Chiral Rabi model with a Kerr term: bounds on ⟨b†b⟩

A doublet (σz = ±1, σ₊ = σ₋† = |↑⟩⟨↓|) couples to untruncated oscillators a and b. In units of a's quantum,
H = a†a + b†b + 2.5σz + 0.2a†²a² + 0.6(aσ₊ + a†σ₋) + 0.6(b†σ₊ + bσ₋).
Enclose ⟨b†b⟩ in the lowest of the states that H connects to |0,0,↓⟩ (no quanta in a, none in b).

Bounds are rounded outwards (lower ones down, upper ones up), and pivots are rounded down. Widths come from the printed numbers.

aσ₊ annihilates |0,0,↓⟩, and b†σ₊ and a†σ₋ alternately generate |0,0,↓⟩, |0,1,↑⟩, |1,1,↓⟩, |1,2,↑⟩, |2,2,↓⟩, …. In this chain d(n) = ⟨n|H|n⟩ and β(n) = ⟨n−1|H|n⟩², counting sites from 0.
|j,j,↓⟩: d(2j) = j + j − 2.5 + 0.2j(j−1) = 0.2j² + 1.8j − 2.5, β(2j) = 0.36j.
|j,j+1,↑⟩: d(2j+1) = j + (j+1) + 2.5 + 0.2j(j−1) = 0.2j² + 1.8j + 3.5, β(2j+1) = 0.36(j+1).
Thus d = −2.5, 3.5, −0.5, 5.5, 1.9, 7.9, 4.7, 10.7, … and β = 0, 0.36, 0.36, 0.72, 0.72, 1.08, 1.08, 1.44, ….

The lowest state is a trial state for H + εb†b, whose lowest level therefore obeys E(ε) ≤ E(0) + ε⟨b†b⟩. So E(0) is needed from above, and E(±ε) from below. The state ψ = (100, −10, 3) has Σψ² = 10109 and Σdψ² = −25000 + 350 − 4.5 = −24654.5, and the links subtract 2(1000√0.36 + 30√0.36) ≥ 1236, so ⟨H⟩ ≤ (−24654.5 − 1236)/10109 ≤ −2.5611. Its own value of b†b, (100 + 9)/10109 ≈ 0.0108, is no bound.

For ε = 0.05, d(2j) = 0.2j² + 1.85j − 2.5 and d(2j+1) = 0.2j² + 1.85j + 3.55. For any weight q > 0, a link can lower the energy by at most qψ(n)² + (β/q)ψ(n−1)², by a completed square. So H ≥ diag R, with R(n) = d(n) − q(n) − β(n+1)/q(n+1) and q(0) = 0. The weights q(2j) = 1.6j and q(2j+1) = 3.2(j+1) give
R(2j) = 0.2j² + 1.85j − 2.5 − 1.6j − 0.1125 = 0.2j² + 0.25j − 2.6125,
R(2j+1) = 0.2j² + 1.85j + 3.55 − 3.2(j+1) − 0.225 = 0.2j² − 1.35j + 0.125.
Beyond site 9, R(n) ≥ R(11) = −1.625 ≥ x = −2.5608, so there the pivots of H − x, eliminated inwards by p(n) = d(n) − x − β(n+1)/p(n+1), are at least q(n). From q(10) = 8, rounding down:
p(9): 16.7108 − 1.8/8 → 16.4858
p(8): 10.6608 − 1.8/16.4858 → 10.5516
p(7): 13.4608 − 1.44/10.5516 → 13.3243
p(6): 7.4108 − 1.44/13.3243 → 7.3027
p(5): 10.6108 − 1.08/7.3027 → 10.4629
p(4): 4.5608 − 1.08/10.4629 → 4.4575
p(3): 8.1608 − 0.72/4.4575 → 7.9992
p(2): 2.1108 − 0.72/7.9992 → 2.0207
p(1): 6.1108 − 0.36/2.0207 → 5.9326
p(0): 0.0608 − 0.36/5.9326 → 0.0001
All are positive, so E(0.05) ≥ −2.5608.

For ε = −0.05, d(2j) = 0.2j² + 1.75j − 2.5 and d(2j+1) = 0.2j² + 1.75j + 3.45. The same q gives R(2j) = 0.2j² + 0.15j − 2.6125 and R(2j+1) = 0.2j² − 1.45j + 0.025. Beyond site 9, R(n) ≥ R(11) = −2.225 ≥ x = −2.562, and from q(10) = 8:
p(9): 16.212 − 1.8/8 → 15.987
p(8): 10.262 − 1.8/15.987 → 10.1494
p(7): 13.062 − 1.44/10.1494 → 12.9201
p(6): 7.112 − 1.44/12.9201 → 7.0005
p(5): 10.312 − 1.08/7.0005 → 10.1577
p(4): 4.362 − 1.08/10.1577 → 4.2556
p(3): 7.962 − 0.72/4.2556 → 7.7928
p(2): 2.012 − 0.72/7.7928 → 1.9196
p(1): 6.012 − 0.36/1.9196 → 5.8244
p(0): 0.062 − 0.36/5.8244 → 0.0001
So E(−0.05) ≥ −2.562.

Hence ⟨b†b⟩ ≥ (−2.5608 + 2.5611)/0.05 = 0.006 and ⟨b†b⟩ ≤ (−2.5611 + 2.562)/0.05 = 0.018. With more digits in the energies, and ⟨b†b⟩ ≈ 0.0113 as the scale:
last site kept | ε | lower | upper | width/⟨b†b⟩
4 | ±0.1 | 0.01 | 2.64 | 233
4 | ±0.01 | 0.011248 | 0.011309 | 0.0054
4 | ±0.001 | 0.011229 | 0.011328 | 0.0088
9 | ±0.1 | 0.01103 | 0.01155 | 0.046
9 | ±0.01 | 0.011253 | 0.011305 | 0.0046
9 | ±0.001 | 0.0112759 | 0.0112813 | 4.8e-4
11 | ±0.1 | 0.01103 | 0.01155 | 0.046
11 | ±0.01 | 0.011253 | 0.011305 | 0.0046
11 | ±0.001 | 0.0112759 | 0.0112813 | 4.8e-4

The curvature −E″(0) ≈ 0.0051 adds about 0.0051|ε| to the width at small ε, while errors in the energies are divided by |ε|. From the row with last site 11 and ε = ±0.001, 0.0112759 ≤ ⟨b†b⟩ ≤ 0.0112813.